Sobolev-type inequalities for a Coulomb-plus-quadratic potential in three dimensions

(a) A particle in three dimensions has H = −∇² + V with V = 4r² − 4/r (ħ²/2m = 1). E₀ is its lowest energy with angular momentum ℓ = 2. Bound E₀ from below by integrals over the classically allowed region.
(b) As in (a), with V = 4r² − 6/r.
(c) As in (a), with V = 4r² − 16/r.

Bounds are rounded outwards (lower ones down, upper ones up), and integrals are rounded up. Gaps and percentages come from the rounded numbers as printed.

(a) Writing ψ = r²Yf(r), with Y a spherical harmonic, makes f a radial function in 7 dimensions, with ∇²f = f″ + 6f′/r and weight r⁶.

On the line, a well −v binds with energy at most κ², where κ^(2p − 1) = Cₚ∫vᵖ, C₁ = 1/2, C₂ = 3/16 and C₃ = 5/36 (Keller's sharp form of Sobolev's inequality). In the variable ln r, H ≥ μ says that the well r²(μ − V) binds with κ ≤ 5/2. V increases, so for μ = V(R) it is enough that Cₚ∫r^(2p − 1)(μ − V)ᵖ dr over (0, R) is at most (5/2)^(2p − 1).

With r = Rs, μ − V = a(1 − s²) + b(1/s − 1), where a = 4R² and b = 4/R. Let Iₚ = ∫r^(2p − 1)(μ − V)ᵖ over (0, R).

I₁ = R²(a/4 + b/2) = R⁴ + 2R. At R = 1.2, with each term rounded up, that is at most 2.074 + 2.4 = 4.474, within the allowed 5, so E₀ ≥ 4·1.2² − 4/1.2 = 182/75 > 2.426.

I₂ = R⁴(a²/24 + ab/10 + b²/12) = 2R⁸/3 + 8R⁵/5 + 4R²/3. At R = 1.73, with each term rounded up, that is at most 53.5 + 24.8 + 4 = 82.3, within the allowed 250/3, so E₀ ≥ 4·1.73² − 4/1.73 > 9.659.

I₃ = R⁶(a³/120 + 11a²b/420 + 9ab²/280 + b³/60) = 8R¹²/15 + 176R⁹/105 + 72R⁶/35 + 16R³/15. At R = 1.73, with each term rounded up, that is at most 383.4 + 232.7 + 55.2 + 5.6 = 676.9, within the allowed 5625/8, so E₀ ≥ 4·1.73² − 4/1.73 > 9.659.

Upper bound. The mean energy of any trial state is at least E₀. The state f = e^(−a²r²/2) has ⟨rⁿ⁺²⟩/⟨rⁿ⟩ = (n + 7)/(2a²) and ⟨r⟩ = 16/(5√π·a), and kinetic energy 7a²/2. So ⟨H⟩ = 7a²/2 + 14/a² − 64a/(15√π), which has a minimum near a = 1.51, and a = 3/2 gives E₀ ≤ 63/8 + 56/9 − 32/(5√π) < 10.487.

So 9.659 ≤ E₀ ≤ 10.487, a gap of 10% of the kinetic energy (7.99). Numerically (uncertified) E₀ ≈ 10.4654. On the same scale the lower bounds 2.426, 9.659 and 9.659 miss it by 101%, 10% and 10%, and the upper by 0.27%.

(b) With r = Rs, μ − V = a(1 − s²) + b(1/s − 1), where a = 4R² and b = 6/R.

I₁ = R²(a/4 + b/2) = R⁴ + 3R. At R = 1.1, with each term rounded up, that is at most 1.465 + 3.3 = 4.765, within the allowed 5, so E₀ ≥ 4·1.1² − 6/1.1 = −169/275 > −0.615.

I₂ = R⁴(a²/24 + ab/10 + b²/12) = 2R⁸/3 + 12R⁵/5 + 3R². At R = 1.68, with each term rounded up, that is at most 42.31 + 32.12 + 8.47 = 82.9, within the allowed 250/3, so E₀ ≥ 4·1.68² − 6/1.68 = 33767/4375 > 7.718.

I₃ = R⁶(a³/120 + 11a²b/420 + 9ab²/280 + b³/60) = 8R¹²/15 + 88R⁹/35 + 162R⁶/35 + 18R³/5. At R = 1.69, with each term rounded up, that is at most 289.5 + 282.8 + 107.9 + 17.4 = 697.6, within the allowed 5625/8, so E₀ ≥ 4·1.69² − 6/1.69 > 7.874.

Upper bound. The state f = e^(−a²r²/2) has ⟨rⁿ⁺²⟩/⟨rⁿ⟩ = (n + 7)/(2a²) and ⟨r⟩ = 16/(5√π·a), and kinetic energy 7a²/2. So ⟨H⟩ = 7a²/2 + 14/a² − 32a/(5√π), which has a minimum near a = 1.56, and a = 8/5 gives E₀ ≤ 224/25 + 175/32 − 256/(25√π) < 8.652.

So 7.874 ≤ E₀ ≤ 8.652, a gap of 9.0% of the kinetic energy (8.60). Numerically (uncertified) E₀ ≈ 8.5902. On the same scale the lower bounds −0.615, 7.718 and 7.874 miss it by 107%, 10% and 8.3%, and the upper by 0.72%.

(c) With r = Rs, μ − V = a(1 − s²) + b(1/s − 1), where a = 4R² and b = 16/R.

I₁ = R²(a/4 + b/2) = R⁴ + 8R. At R = 0.6, with each term rounded up, that is at most 0.13 + 4.8 = 4.93, within the allowed 5, so E₀ ≥ 4·0.6² − 16/0.6 = −1892/75 > −25.23.

I₂ = R⁴(a²/24 + ab/10 + b²/12) = 2R⁸/3 + 32R⁵/5 + 64R²/3. At R = 1.38, with each term rounded up, that is at most 8.77 + 32.04 + 40.63 = 81.44, within the allowed 250/3, so E₀ ≥ 4·1.38² − 16/1.38 > −3.98.

I₃ = R⁶(a³/120 + 11a²b/420 + 9ab²/280 + b³/60) = 8R¹²/15 + 704R⁹/105 + 1152R⁶/35 + 1024R³/15. At R = 1.43, with each term rounded up, that is at most 39 + 167.7 + 281.5 + 199.7 = 687.9, within the allowed 5625/8, so E₀ ≥ 4·1.43² − 16/1.43 > −3.01.

Upper bound. Take f = φ = r e^(−5r), so that f′/φ = 1/r − 5. Averaging over the normalized φ², ⟨rⁿ⁺¹⟩/⟨rⁿ⟩ = (n + 9)/10, so ⟨1/r²⟩ = 25/14, ⟨1/r⟩ = 5/4 and ⟨r²⟩ = 9/10. Then
  kinetic = ⟨25 − 10/r + 1/r²⟩ = 25 − 25/2 + 25/14 = 100/7
  potential = ⟨4r² − 16/r⟩ = 18/5 − 20 = −82/5
and E₀ ≤ 100/7 − 82/5 = −74/35 < −2.11.

So −3.01 ≤ E₀ ≤ −2.11, a gap of 6.7% of the kinetic energy (13.5). Numerically (uncertified) E₀ ≈ −2.192. On the same scale the lower bounds −25.23, −3.98 and −3.01 miss it by 171%, 13% and 6.1%, and the upper by 0.61%.